Symmetry sectors of spinless fermions on an octahedron

The bonds ⟨ij⟩ are 1–2, 1–3, 1–4, 1–5, 2–3, 2–4, 2–6, 3–5, 3–6, 4–5, 4–6, 5–6. N fermions have H = Σ [V nᵢnⱼ − t(cᵢ†cⱼ + cⱼ†cᵢ)]. Enclose the lowest eigenvalue E₀, and find its symmetry, for
  (a) N = 2; t = 1; V = −4
  (b) N = 2; t = −1; V = 6
  (c) N = 2; t = −1; V = −4

The distance from E₀ to the levels of any other sector is rounded down.

(a) Label each site by its occupation, and order the creation operators by site. A symmetry relabels them, and reordering gives a sign. Split the 15 states by their signs under the site swap (1 2)(3 4)(5 6), the site swap (1 5)(2 6)(3 4) and the site swap (1 6)(2 5)(3 4). In a sector, the amplitudes of a few configurations fix the rest, and each row below gives Hψ at one of them.

Sector (+ + +), on 101000: one level, −6.

Sector (+ + −), on 101000: one level, −2.

Sector (+ − +), on 101000: one level, −4.

Sector (+ − −), on 101000, 100010, 100001: [[−4, −1, −1], [−4, −4, −2], [−4, −2, 0]]. Its characteristic polynomial is x³ + 8x² + 4x − 16 = (x + 2)(x² + 6x − 8). The lowest root is −3 − √17 ≈ −7.1231.

Sector (− + +), on 101000: one level, −4.

Sector (− + −), on 110000, 101000, 100001: [[−4, −4, −2], [−1, −4, −1], [−2, −4, 0]]. Its polynomial is that of (+ − −).

Sector (− − +), on 110000, 101000, 100010: [[−4, −4, 0], [−1, −2, −1], [0, −4, −4]]. Its polynomial is x³ + 10x² + 24x = x(x + 4)(x + 6). The lowest root is −6.

Sector (− − −), on 101000, 001100: [[−6, 1], [8, 0]]. Its polynomial is x² + 6x − 8. The lowest root is −3 − √17 ≈ −7.1231.

So E₀ = −3 − √17 ≈ −7.1231, in sectors (+ − −), (− + −) and (− − −). Every level of the other sectors is at least 1.12 higher. A bound from the fully symmetric sector alone would have been false.

(b) Split the 15 states by their signs under the site swap (1 2)(3 4)(5 6), the site swap (1 5)(2 6)(3 4) and the site swap (1 6)(2 5)(3 4).

Sector (+ + +), on 101000: one level, 8.

Sector (+ + −), on 101000: one level, 4.

Sector (+ − +), on 101000: one level, 6.

Sector (+ − −), on 101000, 100010, 100001: [[6, 1, 1], [4, 6, 2], [4, 2, 0]]. Its polynomial is x³ − 12x² + 24x + 32 = (x − 4)(x² − 8x − 8). The lowest root is 4 − 2√6 ≈ −0.8990.

Sector (− + +), on 101000: one level, 6.

Sector (− + −), on 110000, 101000, 100001: [[6, 4, 2], [1, 6, 1], [2, 4, 0]]. Its polynomial is that of (+ − −).

Sector (− − +), on 110000, 101000, 100010: [[6, 4, 0], [1, 4, 1], [0, 4, 6]]. Each diagonal entry, less the sizes of the rest of its row, gives the start of a Gershgorin disc: 2, 2, 2. So no level is below 2.

Sector (− − −), on 101000, 001100: [[8, −1], [−8, 0]]. Its polynomial is x² − 8x − 8. The lowest root is 4 − 2√6 ≈ −0.8990.

So E₀ = 4 − 2√6 ≈ −0.8990, in sectors (+ − −), (− + −) and (− − −). Every level of the other sectors is at least 2.89 higher. A bound from the fully symmetric sector alone would have been false.

(c) Split the 15 states by their signs under the site swap (1 2)(3 4)(5 6), the site swap (1 5)(2 6)(3 4) and the site swap (1 6)(2 5)(3 4).

Sector (+ + +), on 101000: one level, −2.

Sector (+ + −), on 101000: one level, −6.

Sector (+ − +), on 101000: one level, −4.

Sector (+ − −), on 101000, 100010, 100001: [[−4, 1, 1], [4, −4, 2], [4, 2, 0]]. Its polynomial is x³ + 8x² + 4x − 48 = (x − 2)(x + 4)(x + 6). The lowest root is −6.

Sector (− + +), on 101000: one level, −4.

Sector (− + −), on 110000, 101000, 100001: [[−4, 4, 2], [1, −4, 1], [2, 4, 0]]. Its polynomial is that of (+ − −).

Sector (− − +), on 110000, 101000, 100010: [[−4, 4, 0], [1, −6, 1], [0, 4, −4]]. Its polynomial is x³ + 14x² + 56x + 64 = (x + 2)(x + 4)(x + 8). The lowest root is −8.

Sector (− − −), on 101000, 001100: [[−2, −1], [−8, 0]]. Its polynomial is x² + 2x − 8 = (x − 2)(x + 4). The lowest root is −4.

So E₀ = −8, in sector (− − +). Every level of the other sectors is at least 2.00 higher. A bound from the fully symmetric sector alone would have been false.